An electron and a repulsive charge in a disc with a magnetic field: hypervirial bounds

In effective atomic units, H = ½(−i∇ + A)² + 1/r acts in the 2D continuum region r < 5, with ψ = 0 at r = 5. The vector potential A_φ = 0.05r describes a uniform field B = 0.1. States go as e^(imφ). Use moments of the density to locate E, the lowest level with m = −3, and its force on the wall at r = R = 5, meaning −∂E/∂R at fixed potential. Levels are counted within that sector.

Bounds, including intermediate ones, are rounded outwards (lower ones down, upper ones up), and the e at which the search starts is rounded down. Gaps come from the printed numbers.

Here ½(m/r + A_φ)² = 4.5/r² − 0.15 + 0.00125r². With r = 5x and e = 50E, u = √r × (radial function) obeys −u″ + Qu = eu, where Q = (35/4)/x² + 10/x − 15/2 + (25/16)x². Let ∫u² dx = 1 and w = u′(1)². For g(0) = 0, the commutator with g∂ + ∂g gives ⟨Dg⟩ = g(1)w, where Dg = ½g‴ + 2(e − Q)g′ − Q′g. So
  g = x: w = 2e − 10⟨1/x⟩ + 15 − (25/4)⟨x²⟩
  g = x²: w = 4e⟨x⟩ − (35/2)⟨1/x⟩ − 30 + 30⟨x⟩ − (75/8)⟨x³⟩
  g = x³: w = 6e⟨x²⟩ − 32 − 50⟨x⟩ + 45⟨x²⟩ − (25/2)⟨x⁴⟩
  g = x⁴: w = 8e⟨x³⟩ − (81/2)⟨x⟩ − 70⟨x²⟩ + 60⟨x³⟩ − (125/8)⟨x⁵⟩
  g = x⁵: w = 10e⟨x⁴⟩ − 40⟨x²⟩ − 90⟨x³⟩ + 75⟨x⁴⟩ − (75/4)⟨x⁶⟩
  g = x⁶: w = 12e⟨x⁵⟩ − (55/2)⟨x³⟩ − 110⟨x⁴⟩ + 90⟨x⁵⟩ − (175/8)⟨x⁷⟩
  g = x⁷: w = 14e⟨x⁶⟩ − 130⟨x⁵⟩ + 105⟨x⁶⟩ − 25⟨x⁸⟩
  g = x⁸: w = 16e⟨x⁷⟩ + (91/2)⟨x⁵⟩ − 150⟨x⁶⟩ + 120⟨x⁷⟩ − (225/8)⟨x⁹⟩
If Dg > 0 inside and g(1) ≤ 0, the two sides have opposite signs, so no level has that e. Dg is linear in e, so checking two energies excludes all between. The windows below are placed knowing the levels, from local-energy bounds.

Since 1/r − 0.15 + 0.00125r² ≥ 0.08125, and the lowest level without it is at least 0.8141, E ≥ 0.8953. The search therefore starts at e = 44.

g = 7x − 4x² − 271x³ + 1402x⁴ − 3109x⁵ + 3507x⁶ − 1969x⁷ + 437x⁸ has g(1) = 0 and
  x·Dg = e(14x − 16x² − 1626x³ + 11216x⁴ − 31090x⁵ + 42084x⁶ − 27566x⁷ + 6992x⁸) + 8897x − 43351x² + (55925/4)x³ + 267525x⁴ − (1231115/2)x⁵ + (2278309/4)x⁶ − (856005/4)x⁷ − (194205/8)x⁸ + 49225x⁹ − (98325/8)x¹⁰.
At e = 44 that is 9513x − 44055x² − (230251/4)x³ + 761029x⁴ − (3967035/2)x⁵ + (9685093/4)x⁶ − (5707621/4)x⁷ + (2266979/8)x⁸ + 49225x⁹ − (98325/8)x¹⁰, which stays above 3.2x on 0 < x < 1, coming closest near x = 0.48.
At e = 45 that is 9527x − 44071x² − (236755/4)x³ + 772245x⁴ − (4029215/2)x⁵ + (9853429/4)x⁶ − (5817885/4)x⁷ + (2322915/8)x⁸ + 49225x⁹ − (98325/8)x¹⁰, which stays above 0.91x on 0 < x < 1, coming closest near x = 0.72.
This excludes 44 ≤ e ≤ 45.

g = 7x − 88x² + 474x³ − 1392x⁴ + 2363x⁵ − 2300x⁶ + 1188x⁷ − 252x⁸ has g(1) = 0 and
  x·Dg = e(14x − 352x² + 2844x³ − 11136x⁴ + 23630x⁵ − 27600x⁶ + 16632x⁷ − 4032x⁸) + 1470 − 12423x + 30036x² + (96825/4)x³ − 232115x⁴ + 424300x⁵ − 351156x⁶ + (472935/4)x⁷ + (40145/2)x⁸ − 29700x⁹ + (14175/2)x¹⁰.
At e = 64 that is 1470 − 11527x + 7508x² + (824889/4)x³ − 944819x⁴ + 1936620x⁵ − 2117556x⁶ + (4730727/4)x⁷ − (475951/2)x⁸ − 29700x⁹ + (14175/2)x¹⁰, which stays above 0.47 on 0 < x < 1, coming closest near x = 0.56.
At e = 76 that is 1470 − 11359x + 3284x² + (961401/4)x³ − 1078451x⁴ + 2220180x⁵ − 2448756x⁶ + (5529063/4)x⁷ − (572719/2)x⁸ − 29700x⁹ + (14175/2)x¹⁰, which stays above 0.12 on 0 < x < 1, coming closest near x = 0.49.
This excludes 64 ≤ e ≤ 76.

Local-energy bounds show that the lowest level is the only one between e = 45 and 64, with the next Δ ≈ 58.1 higher. For each degree of g, linear programs extend chains of excluded windows inwards from those two values until the steps become small, each aimed part of the way to the known level and checked exactly. On what is left, any g with g(1) = 1 puts w between the extremes of Dg.
degree | new windows | e ≥ | e ≤ | gap/Δ | w ≥ | w ≤ | seconds
4 | 0 | 45 | 64 | 0.33 | 86 | 124 | 0.06
6 | 0 | 45 | 64 | 0.33 | 87 | 124 | 0.08
8 | 9 | 45.9 | 51.9 | 0.10 | 89 | 101 | 0.3
10 | 13 | 49.0 | 50.6 | 0.028 | 94.8 | 97.7 | 0.4
12 | 13 | 49.33 | 49.45 | 0.0021 | 95.39 | 95.62 | 0.5
14 | 16 | 49.3993 | 49.4043 | 8.6e-5 | 95.5265 | 95.5359 | 0.9
The best of these give 0.98798 ≤ E ≤ 0.98809, and the force w/(2R³) = w/250 lies between 0.382106 and 0.382144.

The eigenfunction has e ≈ 49.40, ⟨1/x⟩ ≈ 1.525, ⟨x⟩ ≈ 0.6833 and ⟨x²⟩ ≈ 0.4832 (uncertified), so the first relation reads w ≈ 98.80 − 15.25 + 15.00 − 3.02 ≈ 95.5.